LiH³⁺ at a bond length of 1 in a spheroidal cavity and in an electric field: a lower bound from the local energy, built term by term

An electron moves around two fixed nuclei on the z axis: A, of charge 3, at z = −0.5, and B, of charge 1, at z = 0.5. Its distances are a from A and b from B. An electric field of −15 is parallel to z. A hard wall confines it to a + b ≤ 2. E is the ground-state energy. In atomic units, without the constant Coulomb energy between A and B,
  H = −∇²/2 + V, with V = −3/a − 1/b − 15z.
A large variational calculation gives E ≈ −3.82562 (computed). The task is to prove a lower bound without a basis set.

Use the prolate spheroidal coordinates λ = a + b and μ = a − b, and let p = λ² − μ², so that 1 ≤ λ ≤ 2, −1 ≤ μ ≤ 1 and V = −8λ/p + 4μ/p − 15λμ/2. The lowest state is unique and has no nodes, so it is a function of λ and μ. With Δ = ∇²,
  |∇λ|² = 4(λ² − 1)/p, |∇μ|² = 4(1 − μ²)/p, ∇λ·∇μ = 0, Δλ = 8λ/p, Δμ = −8μ/p.

The local energy of φ = exp(−S) is
  W = Hφ/φ = V + ΔS/2 − |∇S|²/2.
For any state ψ of this form, integration by parts gives ⟨ψ|H − W|ψ⟩ = ∫|∇ψ − ψ∇φ/φ|²/2 ≥ 0, so E ≥ inf W (Barta's inequality). Here S must be finite inside the region. It may have cusps, but no kink across a surface, which would add a delta function to W. W is concave in the coefficients of S, so optimizing them is a convex problem with one constraint for each configuration, and only a few constraints are active. Adding a multiple of f to S changes W at the rate Δf/2 − ∇S·∇f. It can raise the best bound by at most its coefficient times the sum of these rates, weighted by the active constraints' Lagrange multipliers. Limits are for ε → 0⁺. Where W diverges, the constraint is that its leading coefficient is not negative, and the rates are those of that coefficient. The rates use the printed coefficients. Multipliers and optimized values are only computed. The multipliers add up to 1, apart from those where W diverges, and negligible ones are left out. “Proved” means that W ≥ the bound, with its denominators cleared, was verified rigorously for all configurations by Bernstein subdivision. Proved bounds are rounded down, and the gaps and their percentages come from the bounds and E as printed.

Start with S = αλ + βμ + γ ln(2 − λ), for which
  W = −2β²(1 − μ²)/p + 4(α − 2)λ/p + 4(1 − β)μ/p − 15λμ/2 − 4γλ/(p(2 − λ)) − 2γ(λ² − 1)/(p(2 − λ)²) − 2(α − γ/(2 − λ))²(λ² − 1)/p.
With γ = −0.6, β = 1 and α = 1.4, E ≥ −17.8 is proved, which leaves a gap of 14 to the computed E.
At the optimum, the active constraints are:
  (1) λ = 1.65, μ = 1 (on the axis, 0.33 from B): multiplier 1
  (2) λ = 1, μ = ε − 1 (at A): εW → 2α + 2β − 2γ − 6, multiplier 2.8
  (3) λ = 1 + ε, μ = 1 (at B): εW → 2α − 2β − 2γ − 2, multiplier 1.6
Constraint (1) lies on μ = 1, where
  W = −15λ/2 − 4γλ/((2 − λ)(λ² − 1)) − 2γ/(2 − λ)² + 4(1 − β)/(λ² − 1) + 4(α − 2)λ/(λ² − 1) − 2(α − γ/(2 − λ))².

Each new term comes from a scan of simple ones, with constants sized from the variational wave function. Every candidate in turn is added, with all the coefficients roughly optimized, and one is picked by how much of the gap it closes, with a penalty for a long Δf. The other candidates shown are sampled afterwards, favouring those that gain, but leaving out any that beat it or nearly tie. Pairs of the candidates shown are tried too, though some may be skipped. A pair is kept only if it looks clearly better than those tried that include the term picked and have no tiny coefficient. The search also tries dropping a term that it added earlier, or changing any constant in it. These tries are reported only when they are adopted.

Round 1. About 60 candidates are tried for a term δf, including these:
  f = ln(4 − λ), Δf = (4(1 − λ²)/(4 − λ)² − 8λ/(4 − λ))/p.
  f = μ⁴/λ, Δf = 8(6μ²/λ − μ⁴/λ³ − 10μ⁴/λ)/p.
  f = ln(0.5 + λ + μ), Δf = (8(λ − μ)/(0.5 + λ + μ) + 4(μ² − λ²)/(0.5 + λ + μ)²)/p.
  f = μ/(5 + λ), Δf = (−8μ/(5 + λ) − 8λμ/(5 + λ)² + 8μ(λ² − 1)/(5 + λ)³)/p.
  f = ln(3 − μ²), Δf = (8(3μ² − 1)/(3 − μ²) + 16(μ⁴ − μ²)/(3 − μ²)²)/p.
  f = ln(λ² + μ²), Δf = 8(2 + λ² + μ²)/(λ² + μ²)².
With all the coefficients optimized again:
  f | rates at (1), (2), (3) | weighted sum | best δ | bound
  ln(4 − λ) | 3.3, −0.67, −0.67 | 0.35 | 5.9 | −15.8
  μ⁴/λ | −1.6, −10, −10 | −46 | −0.44 | −8.7
  ln(0.5 + λ + μ) | −3.7, 8, 0 | 19 | 1.4 | −5.9
  μ/(5 + λ) | −0.14, 0.39, −0.39 | 0.33 | 36 | −7.8
  ln(3 − μ²) | 2.3, 2, 2 | 11 | 1.8 | −7.3
  ln(λ² + μ²) | −9.4, 0, 0 | −9.4 | −0.78 | −10.8
Keep ln(0.5 + λ + μ), so that S = αλ + βμ + γ ln(2 − λ) + δ ln(0.5 + λ + μ).
With δ = 1.4, γ = −1, β = −1.5 and α = −0.5, E ≥ −6 is proved, which leaves a gap of 2.2.
At the optimum, the active constraints are:
  (1) λ = 1.36, μ = 0.7 (0.33 from B): multiplier 0.95
  (2) λ = 1.2, μ = −1 (on the axis, 0.10 from A): multiplier 0.05
  (3) λ = 2 − ε, μ = 0 (at the wall, in the midplane): ε²W → −3γ²/2 − 3γ/2, multiplier 2
Constraint (2) lies on μ = −1, where
  W = 15λ/2 − 4γλ/((2 − λ)(λ² − 1)) − 2γ/(2 − λ)² + 8δ/((2λ − 1)(λ² − 1)) + 8δλ/((2λ − 1)(λ² − 1)) − 8δ/(2λ − 1)² + 4(β − 1)/(λ² − 1) + 4(α − 2)λ/(λ² − 1) − 2(α − γ/(2 − λ) + 2δ/(2λ − 1))².

Round 2. About 55 candidates are tried for a term ηf, including these:
  f = λ², Δf = 8(3λ² − 1)/p.
  f = μ²/(5 + λ), Δf = (8(1 − 3μ²)/(5 + λ) − 8λμ²/(5 + λ)² + 8μ²(λ² − 1)/(5 + λ)³)/p.
  f = ln(0.5 + λ² − μ²), Δf = (16(λ² − μ² − λ⁴ + μ⁴)/(0.5 + λ² − μ²)² − 8(2 − 3λ² − 3μ²)/(0.5 + λ² − μ²))/p.
  f = μ³/λ, Δf = 8(3μ/λ − μ³/λ³ − 6μ³/λ)/p.
With all the coefficients optimized again:
  f | rates at (1), (2), (3) | weighted sum | best η | bound
  λ² | 2.4, 3.8, 0 | 2.5 | 0.18 | −5.56
  μ²/(5 + λ) | 0.10, −2.9, 0 | −0.05 | no gain (meaning under about 1% of what is left to gain)
  ln(0.5 + λ² − μ²) | −2.1, 10, 0 | −1.5 | −0.16 | −5.71
  μ³/λ | 2.0, 20, 0 | 2.9 | 0.39 | −5.11
Keep μ³/λ, so that S = αλ + βμ + γ ln(2 − λ) + δ ln(0.5 + λ + μ) + ημ³/λ.
With η = 0.4, δ = 1.8, γ = −0.999, β = −2.2 and α = −0.57, E ≥ −5.13 is proved, which leaves a gap of 1.3.
At the optimum, the active constraints are:
  (1) λ = 1.44, μ = 0.8 (0.32 from B): multiplier 0.7298
  (2) λ = 1.035, μ = −0.03 (0.50 from A): multiplier 0.25
  (3) λ = 1.33, μ = −1 (on the axis, 0.17 from A): multiplier 0.02
  (4) λ = 1.99, μ = −1 (on the axis, 0.50 from A): multiplier 0.0002
  (5) λ = 1 + ε, μ = 1 (at B): εW → 2α − 2β − 2γ − 8η − 2, multiplier 0.092

Round 3. About 55 candidates are tried for a term ζf, including these:
  f = λ⁴, Δf = 16(5λ⁴ − 3λ²)/p.
  f = μ³, Δf = 24(μ − 2μ³)/p.
  f = 1/(0.5 + λ + μ), Δf = −32/((1 + 2λ + 2μ)³(λ + μ)).
  f = μ/(1 + λ), Δf = (−8μ/(1 + λ) − 8λμ/(1 + λ)² + 8μ(λ² − 1)/(1 + λ)³)/p.
  f = ln(λ² + μ²).
With all the coefficients optimized again:
  f | rates at (1), (2), (3), (4), (5) | weighted sum | best ζ | bound
  λ⁴ | 22, 17, −17, −13000, 8 | 18 | 0.036 | −4.79
  μ³ | 0.072, −0.33, 16, 4.1, −6 | −0.26 | no gain
  1/(0.5 + λ + μ) | 0.529, −2.04, 8.65, 181, 0 | 0.085 | no gain
  μ/(1 + λ) | −0.16, 1.9, 0.75, −44, −1.5 | 0.23 | 0.99 | −4.95
  ln(λ² + μ²) | −2.5, 9.6, −10, −320, 0 | 0.31 | 0.056 | −5.09
Keep λ⁴, so that S = αλ + βμ + γ ln(2 − λ) + δ ln(0.5 + λ + μ) + ημ³/λ + ζλ⁴.
With ζ = 0.035, η = 0.3, δ = 2, γ = −0.88, β = −2.04 and α = −0.85, E ≥ −4.83 is proved, which leaves a gap of 1.0.
At the optimum, the active constraints are:
  (1) λ = 1.477, μ = 0.81 (0.33 from B): multiplier 0.58
  (2) λ = 1, μ = 0.12 (between A and B, 0.44 from B): multiplier 0.4
  (3) λ = 1.89, μ = −1 (on the axis, 0.45 from A): multiplier 0.02
  (4) λ = 1 + ε, μ = 1 (at B): εW → 2α − 2β − 2γ + 8ζ − 8η − 2, multiplier 0.11
Constraint (2) lies on λ = 1, where
  W = 3(8η − 5)μ/2 + 4(α − γ + 4ζ − 2)/(1 − μ²) + 4(1 − β)μ/(1 − μ²) − 16ημ³/(1 − μ²) + 4δ/((1 − μ²)(1.5 + μ)) − 4δμ/((1 − μ²)(1.5 + μ)) − 2δ/(1.5 + μ)² − 2(β + 3ημ² + δ/(1.5 + μ))².

Round 4. About 45 candidates are tried for a term κf, including these:
  f = μ/(1 + λ).
  f = μ/λ², Δf = −24μ/(λ⁴p).
  f = μ/λ, Δf = −8(μ/λ³ + μ/λ)/p.
  f = ln(2 + λ²μ²), Δf = −8(λ²μ² − 2)/(2 + λ²μ²)².
  f = ln(λ² + μ²).
One more from the sample is left out, because its weighted sum of rates is unreliable.
With all the coefficients optimized again:
  f | rates at (1), (2), (3), (4) | weighted sum | best κ | bound
  μ/(1 + λ) | −0.079, 1.2, −3.9, −1.5 | 0.19 | 1.4 | −4.62
  μ/λ² | 2.0, 1.7, −11, −6 | 0.96 | 0.13 | −4.73
  μ/λ | 0.68, 2.2, −9.7, −4 | 0.64 | 0.34 | −4.68
  ln(2 + λ²μ²) | −2.3, 2.3, −26, 0 | −0.93 | −0.29 | −4.63
  ln(λ² + μ²) | −3.3, 12, −31, 0 | 2.3 | 0.24 | −4.49
Keep ln(λ² + μ²), so that S = αλ + βμ + γ ln(2 − λ) + δ ln(0.5 + λ + μ) + ημ³/λ + ζλ⁴ + κ ln(λ² + μ²).
With κ = 0.2, ζ = 0.046, η = 0.25, δ = 1.66, γ = −0.89, β = −2.01 and α = −1.075, E ≥ −4.52 is proved, which leaves a gap of 0.69.
At the optimum, the active constraints are:
  (1) λ = 1.304, μ = 0.63 (0.34 from B): multiplier 0.7
  (2) λ = 1.659, μ = 0.77 (0.44 from B): multiplier 0.15
  (3) λ = 1, μ = −0.4 (between A and B, 0.30 from A): multiplier 0.13
  (4) λ = 1.89, μ = −1 (on the axis, 0.45 from A): multiplier 0.02
  (5) λ = 1 + ε, μ = 1 (at B): εW → 2α − 2β − 2γ + 8ζ − 8η − 2, multiplier 0.22

Round 5. About 45 candidates are tried for a term νf, including these:
  f = μ³.
  f = ln(0.5 + μ²), Δf = (8(1 − 3μ²)/(0.5 + μ²) + 16(μ⁴ − μ²)/(0.5 + μ²)²)/p.
  f = λμ³, Δf = 8λ(3μ − 5μ³)/p.
  f = ln(3 − μ²).
  f = 1/(0.3 + λ − μ), Δf = (8(λ² − μ²)/(0.3 + λ − μ)³ − 8(λ + μ)/(0.3 + λ − μ)²)/p.
  f = μ²/(0.5 + λ), Δf = (8(1 − 3μ²)/(0.5 + λ) − 8λμ²/(0.5 + λ)² + 8μ²(λ² − 1)/(0.5 + λ)³)/p.
With all the coefficients optimized again:
  f | rates at (1), (2), (3), (4), (5) | weighted sum | best ν | bound
  μ³ | 3.4, 0.66, −2.9, 4.7, −6 | 0.88 | 0.20 | −4.37
  ln(0.5 + μ²) | 0.068, −0.92, −1.7, −2.1, −2.7 | −0.95 | −0.11 | −4.43
  λμ³ | 4.6, −2.1, −3.2, 45, −4 | 2.5 | 0.089 | −4.36
  ln(3 − μ²) | −0.87, −0.078, −0.45, 1.6, 2 | −0.21 | −0.055 | −4.49
  1/(0.3 + λ − μ) | 3.4, 6.9, 0.54, 3.8, −44 | −6.1 | −0.015 | −4.45
  μ²/(0.5 + λ) | 0.99, 0.99, 0.21, 5.3, −3.6 | 0.18 | 0.063 | −4.49
Keep λμ³, so that S = αλ + βμ + γ ln(2 − λ) + δ ln(0.5 + λ + μ) + ημ³/λ + ζλ⁴ + κ ln(λ² + μ²) + νλμ³.
With ν = 0.09, κ = 0.38, ζ = 0.05, η = 0.18, δ = 2.1, γ = −0.9, β = −2.38 and α = −1.58, E ≥ −4.39 is proved, which leaves a gap of 0.56.

In all, S = −1.58λ − 2.38μ − 0.9 ln(2 − λ) + 2.1 ln(0.5 + λ + μ) + 0.18μ³/λ + 0.05λ⁴ + 0.38 ln(λ² + μ²) + 0.09λμ³
gives E ≥ −4.39. The gap is 4.0% of the first one. Optimized, all the terms give −4.36, and leaving out one that was added earlier would give:
  without ln(0.5 + λ + μ): −6.2
  without μ³/λ: −4.60
  without λ⁴: −5.09
  without ln(λ² + μ²): −4.79